Free energy of the spin-½ anisotropic XY ferromagnet in a field on the pyrochlore lattice at T = 8

The infinite pyrochlore lattice has sites A, B, C and D in each cell (x,y,z). The bonds are A–B, A–B(−1,0,0), A–C, A–C(0,−1,0), A–D, A–D(0,0,−1), B–C, B–C(1,−1,0), B–D, B–D(1,0,−1), C–D, C–D(0,1,−1) and their translates, where a bare letter means cell 0. Each site has Pauli matrices X, Y, Z, and H is the sum of −2 XᵢXⱼ − YᵢYⱼ over bonds and −3 Zᵢ over sites. Bound f = −T ln tr e^(−H/T) per site.

Bounds are rounded outwards (lower ones down, upper ones up). Gaps and their scale Δ come from the printed numbers, and Δ is rounded up.

Cover the lattice with copies of a tile of N sites. The product of their Gibbs states gives Nf ≤ −T ln tr e^(−H_tile/T) + ⟨cut bonds⟩ (Gibbs–Bogoliubov). For a lower bound, put bonds related by H's symmetries in one class, and divide each coupling in the tile by the share of its class that the tiles keep. H is then the mean of that tiling's symmetric images, and as f is concave in H, Nf is at least the scaled tile's free energy.

The tile 1 = A, 2 = B, 3 = C, 4 = D has these levels.
even number of ↓: the characteristic polynomial has the factor E³ + 12E² − 156E − 1728, and the levels are −14.565, −9.685, 0 (×3), 6 (×2), 12.250
odd number of ↓: −9 − 3√5, 3 − √37 (×3), −9 + 3√5, 3 + √37 (×3)
With them unrounded, the trace is e^(1.96) + e^(1.82) + e^(1.21) + 3e^(0.39) + e^(0.29) + … ≈ 27.523, and the cut bonds average zero, so f ≤ −6.6300. Scaling 1–2, 1–3, 2–3, 1–4, 2–4, 3–4 by 2 makes the trace e^(3.31) + e^(3.29) + e^(1.30) + e^(1.19) + 3e^(0.04) + … ≈ 68.55, so f ≥ −8.4552.

These are the bounds from the most compact tiles found, with times that leave out that search.
N | bonds kept | f ≥ | f ≤ | time
4 | 6 of 12 | −8.4552 | −6.6300 | 0.02 s
8 | 13 of 24 | −8.2030 | −6.6630 | 0.04 s

Now order the sites by z, then y, then x, then letter. Give each a shield, a few earlier sites, and let h be its bonds to earlier sites plus its field. By strong subadditivity, f is at least the mean over sites of ⟨h⟩ − T[S(site and shield) − S(shield)]. Each term alone is at least −T ln λmax(R), where R is e^(−h/T) traced over the site.
A has the earlier neighbours B(−1,0,0), C(0,−1,0), D(0,0,−1), and R has eigenvalues 2.215 (×2), 2.231 (×2), 2.297, 2.335, 2.803, 2.810. Its shield then grows by D(0,1,−1).
B has the earlier neighbours A, C(1,−1,0), D(1,0,−1), and R has eigenvalues 2.215 (×2), 2.231 (×2), 2.297, 2.335, 2.803, 2.810. Its shield then grows by D(0,1,−1).
C has the earlier neighbours B, A, D(0,1,−1), and R has eigenvalues 2.215 (×2), 2.231 (×2), 2.297, 2.335, 2.803, 2.810. Its shield then grows by D(0,2,−1).
D has the earlier neighbours C, B, A, and R has eigenvalues 2.215 (×2), 2.231 (×2), 2.297, 2.335, 2.803, 2.810. Its shield then grows by D(−1,0,0).
So −2 ln(2.810 × 2.810 × 2.810 × 2.810) gives f ≥ −8.27. The Markov entropy decomposition instead minimizes that mean over density matrices that agree wherever their images under H's symmetries overlap, with shields grown to k sites. Its gap to the best tiling's f ≤ −6.6630 is given relative to Δ = 1.85, the most that the best lower bound lets f lie below −T ln 2.
k | unknown averages | f ≥ | gap/Δ | time
3 | 41 | −7.5492 | 48% | 0.2 s
4 | 559 | −7.3880 | 39% | 4 s

These are some uncertified averages in the density matrices that attain those bounds, with a dash where none of them holds the sites.
average | k = 3 | k = 4
⟨XX⟩ on A, B | 0.508 | 0.499
⟨YY⟩ on A, B | 0.110 | 0.094
⟨Z⟩ on A | 0.259 | 0.261
⟨XX⟩ on A, D(0,1,−1) | 0.691 | 0.496
⟨XX⟩ on B(−1,0,0), D(0,1,−1) | – | 0.852
⟨XX⟩ on C(0,−1,0), D(0,1,−1) | – | 0.520
⟨XX⟩ on D(0,0,−1), D(0,1,−1) | – | 0.498
⟨XX⟩ on B, D(0,2,−1) | – | 0.725
⟨XX⟩ on A, D(0,2,−1) | – | 0.725

With translations as the only lattice symmetry, k = 3 gives −7.7028. For comparison, the high-temperature series −T ln 2 − 12T⁻¹ − 18T⁻² + (137/2)T⁻³ is no bound. It is set beside the bounds on f here.
T | k = 3 ≥ | tiles ≤ | series
32 | −22.623 | −22.455 | −22.571
16 | −12.024 | −11.650 | −11.894
8 | −7.550 | −6.663 | −7.193
4 | −6.524 | −4.771 | −5.827
2 | −6.493 | −4.247 | −3.324